A ladder of bounds on the lowest ¹Σ⁺, ³Σ⁺ and ³Π levels of LiHeH₂⁵⁺ (line with spacings R, 2R/3 and R, R = 1.25 bohr)

Two electrons move in the continuum around fixed nuclei: H(1), Li, He and H(2) lie on a line in that order, with spacings R, 2R/3 and R, where R = 1.25. In atomic units Ĥ = h₁ + h₂ + 1/r₁₂, with h = −∇²/2 − 1/r_H(1) − 3/r_Li − 2/r_He − 1/r_H(2). Energies omit the nuclear repulsion, 6/0.8333 + 2/1.25 + 3/1.25 + 2/2.0833 + 3/2.0833 + 1/3.3333 ≈ 13.900. The point group is C∞v, of whose rotations about the z axis only multiples of 45° are used to sort the states. In each of the sectors ¹Σ⁺ (totally symmetric), ³Σ⁺ and ³Π (transforming like x), the levels are E₀ ≤ E₁ ≤ …, with each multiplet counted once. Enclose E₀.

Bounds are rounded outwards (lower ones and ρ down, upper ones up). Percentage gaps come from the printed numbers.

The simplest bound unites the centres. With the hydrogen-like g_A = −∇²/2 − 7/r_A, h = (1/7)g_H(1) + (3/7)g_Li + (2/7)g_He + (1/7)g_H(2), so dropping the repulsion and filling each g's shells gives at least −49 for singlets (1s²) and −30.625 for triplets (1s 2s). The states of h below −1.69 are counted by the eigenvalues above 1 of its Birman–Schwinger kernel. Expanding that in 1540 Sturmians, with a bound on the rest, shows that eigenvalue number 16 is at most 0.968, so there are only 15: 7×σ + 3×π + δ. Gaussian orbitals |i⟩ approximate those, and 3×π + 5×σ + δ more, marked °, allow for correlation. Bounds on their residuals prove h ≥ Σ eᵢ|i⟩⟨i| − 1.69(1 − P), where P projects on all 28. These are the main ones used below, with their radius about the centre of charge, their mean inverse distance from each kind of centre (which shows where they sit) and their e:

orbital | √⟨r²⟩ | ⟨1/r_H(1)⟩ | ⟨1/r_Li⟩ | ⟨1/r_He⟩ | ⟨1/r_H(2)⟩ | e
1σ | 0.610 | 0.72 | 2.85 | 1.51 | 0.53 | −8.363
2σ | 0.943 | 0.62 | 1.42 | 2.00 | 0.78 | −5.425
1π | 1.23 | 0.58 | 1.03 | 0.94 | 0.52 | −3.763
3σ | 1.65 | 1.14 | 0.96 | 0.69 | 0.57 | −3.675
4σ | 1.9 | 0.49 | 0.77 | 0.86 | 1.21 | −2.975
5σ | 1.8 | 0.74 | 0.70 | 0.79 | 0.46 | −2.746
2π | 1.9 | 0.56 | 0.65 | 0.67 | 0.56 | −2.479
3π | 2.6 | 0.43 | 0.56 | 0.52 | 0.39 | −2.012
4π° | 1.6 | 0.78 | 0.84 | 0.77 | 0.57 | −1.436

¹Σ⁺ has 12·13/2 (σ⊗σ) + 6·7/2 (π⊗π) + 2·3/2 (δ⊗δ) = 102 configurations. ³Σ⁺ has 12·11/2 (σ⊗σ) + 6·5/2 (π⊗π) + 2·1/2 (δ⊗δ) = 82 configurations. ³Π has 12·6 (σ⊗π) + 6·2 (π⊗δ) = 84 configurations. Without repulsion a configuration has its bare energy, the sum of its e. A state with an electron outside P is only known to lie above −8.363 − 1.69 = −10.053, a ceiling on every bound from these orbitals. Bazley's projection restores part of the repulsion: by Cauchy–Schwarz, 1/r₁₂ is at least the operator that is (Q r₁₂ Q)⁻¹ on a set Q of configurations and 0 elsewhere, so that replacement lowers every level.

Alone in Q, a configuration is lifted by 1/⟨r₁₂⟩, which is less than its true ⟨1/r₁₂⟩, while the others stay at their bare energies. The lowest few are:

sector | configuration | bare | ⟨r₁₂⟩ | bare + 1/⟨r₁₂⟩ | ⟨1/r₁₂⟩
¹Σ⁺ | (1σ)² | −8.363 − 8.363 = −16.726 | 0.7363 | −15.37 | 1.83
¹Σ⁺ | 1σ 2σ | −8.363 − 5.425 = −13.788 | 0.9329 | −12.72 | 1.50
¹Σ⁺ | 1σ 3σ | −8.363 − 3.675 = −12.038 | 1.546 | −11.39 | 0.895
¹Σ⁺ | 1σ 4σ | −8.363 − 2.975 = −11.338 | 1.950 | −10.83 | 0.736
³Σ⁺ | 1σ 2σ | −8.363 − 5.425 = −13.788 | 1.202 | −12.96 | 0.965
³Σ⁺ | 1σ 3σ | −8.363 − 3.675 = −12.038 | 1.588 | −11.41 | 0.731
³Σ⁺ | 1σ 4σ | −8.363 − 2.975 = −11.338 | 1.971 | −10.83 | 0.615
³Σ⁺ | 1σ 5σ | −8.363 − 2.746 = −11.109 | 1.736 | −10.53 | 0.672
³Π | 1σ 1π | −8.363 − 3.763 = −12.126 | 1.322 | −11.37 | 0.890
³Π | 1σ 2π | −8.363 − 2.479 = −10.842 | 1.847 | −10.30 | 0.635
³Π | 1σ 3π | −8.363 − 2.012 = −10.375 | 2.458 | −9.97 | 0.512
³Π | 1σ 4π° | −8.363 − 1.436 = −9.799 | 1.523 | −9.14 | 0.787

With Q made of all configurations of the lowest orbitals (16 s in all), each sector's first two levels are bounded as follows:

orbitals | size of Q in ¹Σ⁺ | E₀ ≥ | E₁ ≥ | size of Q in ³Σ⁺ | E₀ ≥ | E₁ ≥ | size of Q in ³Π | E₀ ≥ | E₁ ≥
1 | 1 | −15.368 | −13.788 | 0 | −13.788 | −12.038 | 0 | −12.126 | −10.842
2 | 3 | −15.331 | −12.681 | 1 | −12.957 | −12.038 | 0 | −12.126 | −10.842
4 | 4 | −15.322 | −12.681 | 1 | −12.957 | −12.038 | 2 | −11.370 | −10.842
5 | 7 | −15.289 | −12.680 | 3 | −12.937 | −11.405 | 3 | −11.363 | −10.842
7 | 16 | −15.272 | −12.621 | 10 | −12.918 | −11.396 | 5 | −11.360 | −10.842
15 | 35 | −15.257 | −12.615 | 24 | −12.912 | −11.378 | 24 | −11.331 | −10.294
21 | 61 | −15.241 | −12.556 | 46 | −12.897 | −11.372 | 50 | −11.325 | −10.260
28 | 102 | −15.140 | −12.505 | 82 | −12.867 | −11.345 | 84 | −11.288 | −10.256

For a normalized ψ of K symmetrized correlated Gaussians, λ = ⟨Ĥ⟩ is an upper bound and r = (Ĥ − λ)ψ is the residual. If λ < ρ ≤ E₁, then (Ĥ − E₀)(Ĥ − ρ) ≥ 0, which gives Temple's E₀ ≥ λ − ‖r‖²/(ρ − λ). Even with half its kinetic energy, h is certified to stay above −13.8. So with T the electrons' kinetic energy and any s > 0, Ĥ + c ≥ (T + s)/2 for c = 27.6 + s/2. Dividing the product by Ĥ + c discounts the residual's short wavelengths, and gives the weighted bound E₀ ≥ λ − μ(ρ + c)/(ρ − λ) for a certified μ ≥ 2⟨r|(T + s)⁻¹|r⟩. Both norms are rounded up far enough to cover the rounding of λ.

¹Σ⁺ has ρ = −12.505, s = 5 and c = 30.1:

K | λ | ‖r‖² | μ | Temple's bound | weighted bound | seconds
4 | −14.883 | 27.3 | 0.253 | −26.4 | −16.755 | 0.2
8 | −14.984 | 19.8 | 0.0960 | −22.98 | −15.666 | 0.3
16 | −15.016 | 10.7 | 0.0245 | −19.28 | −15.188 | 0.7
32 | −15.0268 | 4.75 | 0.00443 | −16.92 | −15.0578 | 1.8
64 | −15.02836 | 2.35 | 0.000559 | −15.960 | −15.03226 | 4.4
128 | −15.028555 | 0.911 | 5.03×10⁻⁵ | −15.390 | −15.028906 | 14
256 | −15.0285716 | 0.367 | 4.58×10⁻⁶ | −15.175 | −15.0286036 | 48

In the last row ρ − λ = 2.5235716, so the weighted bound subtracts 4.58×10⁻⁶·17.595/2.5235716 ≤ 0.0000320.

³Σ⁺ has ρ = −11.345, s = 5 and c = 30.1:

K | λ | ‖r‖² | μ | Temple's bound | weighted bound | seconds
4 | −12.617 | 30.1 | 0.411 | −36.3 | −18.677 | 0.2
8 | −12.771 | 20.1 | 0.144 | −26.9 | −14.665 | 0.3
16 | −12.828 | 13.1 | 0.0407 | −21.67 | −13.343 | 0.7
32 | −12.844 | 6.35 | 0.00806 | −17.09 | −12.945 | 1.8
64 | −12.8472 | 2.56 | 0.00121 | −14.56 | −12.8624 | 4.0
128 | −12.84768 | 1.16 | 0.000118 | −13.620 | −12.84916 | 13
256 | −12.847724 | 0.456 | 1.13×10⁻⁵ | −13.152 | −12.847866 | 48

In the last row ρ − λ = 1.502724, so the weighted bound subtracts 1.13×10⁻⁵·18.755/1.502724 ≤ 0.000142.

³Π has ρ = −10.256, s = 5 and c = 30.1 (its Gaussians also reach ³Φ, which Bazley's bound puts above −10.053):

K | λ | ‖r‖² | μ | Temple's bound | weighted bound | seconds
4 | −11.146 | 17.0 | 0.177 | −30.3 | −15.093 | 0.3
8 | −11.236 | 11.0 | 0.0615 | −22.5 | −12.482 | 0.6
16 | −11.265 | 7.47 | 0.0165 | −18.67 | −11.590 | 1.4
32 | −11.2721 | 4.09 | 0.00375 | −15.30 | −11.3454 | 2.9
64 | −11.2735 | 1.24 | 0.000615 | −12.50 | −11.2855 | 7.8
128 | −11.27373 | 0.684 | 0.000138 | −11.946 | −11.27643 | 25
256 | −11.273779 | 0.504 | 3.02×10⁻⁵ | −11.769 | −11.274368 | 83

In the last row ρ − λ = 1.017779, so the weighted bound subtracts 3.02×10⁻⁵·19.844/1.017779 ≤ 0.000589.

Here are the lower bounds together. In brackets is each one's gap to the best upper bound, relative to the ionization energy (the ion's ground energy, from a separate trial function, less this level's upper bound: −8.361 + 15.028 = 6.667 for ¹Σ⁺, −8.361 + 12.847 = 4.486 for ³Σ⁺, −8.361 + 11.273 = 2.912 for ³Π).

method | ¹Σ⁺ | ³Σ⁺ | ³Π
united centres | −49 (510%) | −30.625 (396%) | −30.625 (665%)
bare | −16.726 (25%) | −13.788 (21%) | −12.126 (29%)
Bazley, one configuration | −15.368 (5.1%) | −12.957 (2.4%) | −11.370 (3.3%)
Bazley, 28 orbitals | −15.140 (1.7%) | −12.867 (0.43%) | −11.288 (0.49%)
Temple | −15.175 (2.2%) | −13.152 (6.8%) | −11.769 (17%)
weighted | −15.0286036 (0.00048%) | −12.847866 (0.0032%) | −11.274368 (0.020%)
E₀ ∈ | [−15.0286036, −15.0285716] | [−12.847866, −12.847724] | [−11.274368, −11.273779]

³Σ⁺ − ¹Σ⁺ is in [2.1807056, 2.1808796], and the first row whose bound on ³Σ⁺ proves that order is "bare". ³Π − ¹Σ⁺ is in [3.7542036, 3.7548246], and the first row whose bound on ³Π proves that order is "bare". Adding 13.9 for the centres puts ¹Σ⁺ above −1.129, at least 6.093 above separated ground-state Li⁺ + He²⁺ + H⁺ + H⁺ (at most −(3 − 5/16)² ≤ −7.222, by a screened 1s² trial function). Adding 13.9 for the centres puts ³Σ⁺ above 1.052, at least 7.552 above separated ground-state Li²⁺ + He⁺ + H⁺ + H⁺ (−9/2 − 2 = −6.5). The lowest triplet is ³Σ⁺, as the same methods give ³Π ≥ −11.274368 and at least −10.053 in every other sector. The last trial functions have these means, which are not bounds (Σ runs over the electrons, and equivalent centres are averaged):

state | kinetic energy | r₁₂ | 1/r₁₂ | Σ1/r_H(1) | Σ1/r_Li | Σ1/r_He | Σ1/r_H(2)
¹Σ⁺ | 7.703 | 0.841 | 1.565 | 1.422 | 5.180 | 3.121 | 1.093
³Σ⁺ | 8.120 | 1.28 | 0.905 | 1.346 | 4.137 | 3.385 | 1.346
³Π | 6.221 | 1.45 | 0.808 | 1.283 | 3.731 | 2.389 | 1.048